Magnetization steps of spins 1 on a tube of 3 stacked pentagons

All 15 sites have spin s = 1. H = Σ J Sᵢ·Sⱼ over 25 bonds:
J = 1 on the path 1–2–…–5, the path 6–7–…–10, the path 11–12–…–15, 1–5, 1–6, 2–7, 3–8, 4–9, 5–10, 6–10, 6–11, 7–12, 8–13, 9–14, 10–15, 11–15
Bound the lowest energy E(S) of each total spin. With M the total Sᶻ, which M are provably the ground state's in H − hM?

Bounds on E(S) are rounded outwards (lower ones down, upper ones up), and the largest ε is rounded up. Gaps, steps and percentages come from the printed numbers.

The polarized state has E(15) = 25×1 = 25. A magnon Σ uᵢS⁻ᵢ lowers this by ε if εuᵢ = Σⱼ J sⱼ(uᵢ − uⱼ). Here Σⱼ J sⱼ is 3 on {1…5,11…15} and 4 on {6…10}, which leads to ε(ε − 1)(ε − 3)(ε² − 5ε + 5)²(ε² − 7ε + 11)²(ε² − 11ε + 29)² = 0. The largest ε is the top root of ε² − 11ε + 29, just under 6.6181 (2-fold). With each spin split into 2s spins 1/2, magnons are bosons whose hard cores and SᶻSᶻ repulsion (J > 0) only raise the energy, so E(15 − k) ≥ 25 − 6.6181k, and ε is the saturation field.

For S = 10, split H − (16/3)M into solvable pieces and their symmetry images, whose minima add up to a lower bound. S(A) sums the spins on the sites A, and a ⊗ b → c gives the sizes of two spins and of their sum. M′ is a piece's own M:
  (2/3) S₁·S₂ − (4/3)M′ is least at 1 ⊗ 1 → 1: (2/3)×(−1) − (4/3)×1 = −2; likewise S₁·S₅, S₂·S₃, S₃·S₄, S₄·S₅, S₁₁·S₁₂, S₁₁·S₁₅, S₁₂·S₁₃, S₁₃·S₁₄ and S₁₄·S₁₅
  (1/3) S₆·S₇ − (1/3)M′ is least at 1 ⊗ 1 → 0: (1/3)×(−2) − (1/3)×0 = −2/3; likewise S₆·S₁₀, S₇·S₈, S₈·S₉ and S₉·S₁₀
  (1/3) S₆·S(1,11) − (2/3)M′ is least at 1 ⊗ 2 → 1: (1/3)×(−3) − (2/3)×1 = −5/3; likewise S₇·S(2,12), S₈·S(3,13), S₉·S(4,14) and S₁₀·S(5,15)
  (1/3) S(1,7)·S(2,6) − M′ is least at 2 ⊗ 2 → 2: (1/3)×(−3) − 1×2 = −3 [10 images]
Bonds in several pieces get their full J: 2/3 + 1/3 = 1 on 1–2; 3×1/3 = 1 on 1–6, 6–7 (and bonds equivalent by symmetry). The pieces' fields total 2×4/3 + 2×1 + 2/3 = 16/3 on 1…5, 11…15; 4×1 + 2/3 + 2×1/3 = 16/3 on 6…10. The sum is −10×2 − 5×2/3 − 5×5/3 − 10×3 = −185/3, so at M = S, E(S) ≥ −185/3 + (16/3)S.

A moment bound minimizes ⟨H⟩ requiring only ⟨O†O⟩ ≥ 0 for spin polynomials O of a given degree (at degree 3, scalars and vectors on connected sites), and that S² acts as S(S+1) in the moments used. From degree 2 it also uses two facts about a sector's lowest state: ⟨[H, Sᵢ·Sⱼ×Sₖ]⟩ = 0, and ⟨[O, [H, O]]⟩ ≥ 0 for O = Σ c Sᵢ·Sⱼ. At S = 10 the sizes are 10 (<0.1 s), 339 (0.6 s) and 1608 (4 s) moments. Certified bounds on E(S), with the pieces retuned for each S:
S | multiplets | magnons ≥ | pieces ≥ | degree 1 ≥ | degree 2 ≥ | degree 3 ≥ | trial ≤
14 | 14 | 18.381 | 18.000 | −1.285 | 17.992 | 18.367 | 18.382
13 | 105 | 11.763 | 11.000 | −7.094 | 11.561 | 11.915 | 12.205
12 | 545 | 5.145 | 4.000 | −12.463 | 5.663 | 6.081 | 6.514
11 | 2170 | −1.473 | −2.667 | −17.400 | 0.268 | 0.738 | 1.281
10 | 6993 | −8.091 | −8.334 | −21.911 | −4.648 | −4.151 | −3.542
9 | 18,837 | −14.709 | −13.667 | −25.999 | −9.102 | −8.597 | −7.877
8 | 43,290 | −21.327 | −18.000 | −29.669 | −13.105 | −12.608 | −11.819
7 | 85,995 | −27.945 | −22.000 | −32.925 | −16.662 | −16.184 | −15.339
6 | 148,785 | −34.563 | −26.000 | −35.768 | −19.777 | −19.324 | −18.441
5 | 224,796 | −41.181 | −30.000 | −38.201 | −22.451 | −22.020 | −21.163
4 | 295,659 | −47.800 | −32.000 | −40.227 | −24.677 | −24.260 | −23.411
3 | 334,425 | −54.418 | −32.500 | −41.846 | −26.448 | −26.031 | −25.278
2 | 315,420 | −61.036 | −32.500 | −43.059 | −27.752 | −27.331 | −26.734
1 | 227,475 | −67.654 | −32.500 | −43.867 | −28.599 | −28.168 | −27.776
0 | 83,097 | −74.272 | −32.500 | −44.271 | −29.010 | −28.561 | −28.378

Relative to the spectrum's width, about 25 + 28.378 = 53.378, the worst gaps to the trial energies are 86% for magnons (at S = 0), 17% for pieces (at S = 5), 37% for degree 1 (at S = 14), 2.5% for degree 2 (at S = 6) and 1.7% for degree 3 (at S = 6).

M = S is lowest wherever its trial energy − hS is below the lower bound − hS′ of every other spin S′. That proves these steps below saturation:
  M = 0 between h = 0 and −28.168 + 28.378 = 0.21
  M = 13 between h = 12.205 − 6.081 = 6.124 and 18.381 − 12.205 = 6.176
  M = 14 between h = 18.382 − 11.915 = 6.467 and 25 − 18.382 = 6.618
The widest of these, at M = 0, spans 3.2% of the saturation field. The table leaves M = 1, 2, 3, 4, 5, 6, 7, 8, 9, 10, 11 and 12 undecided.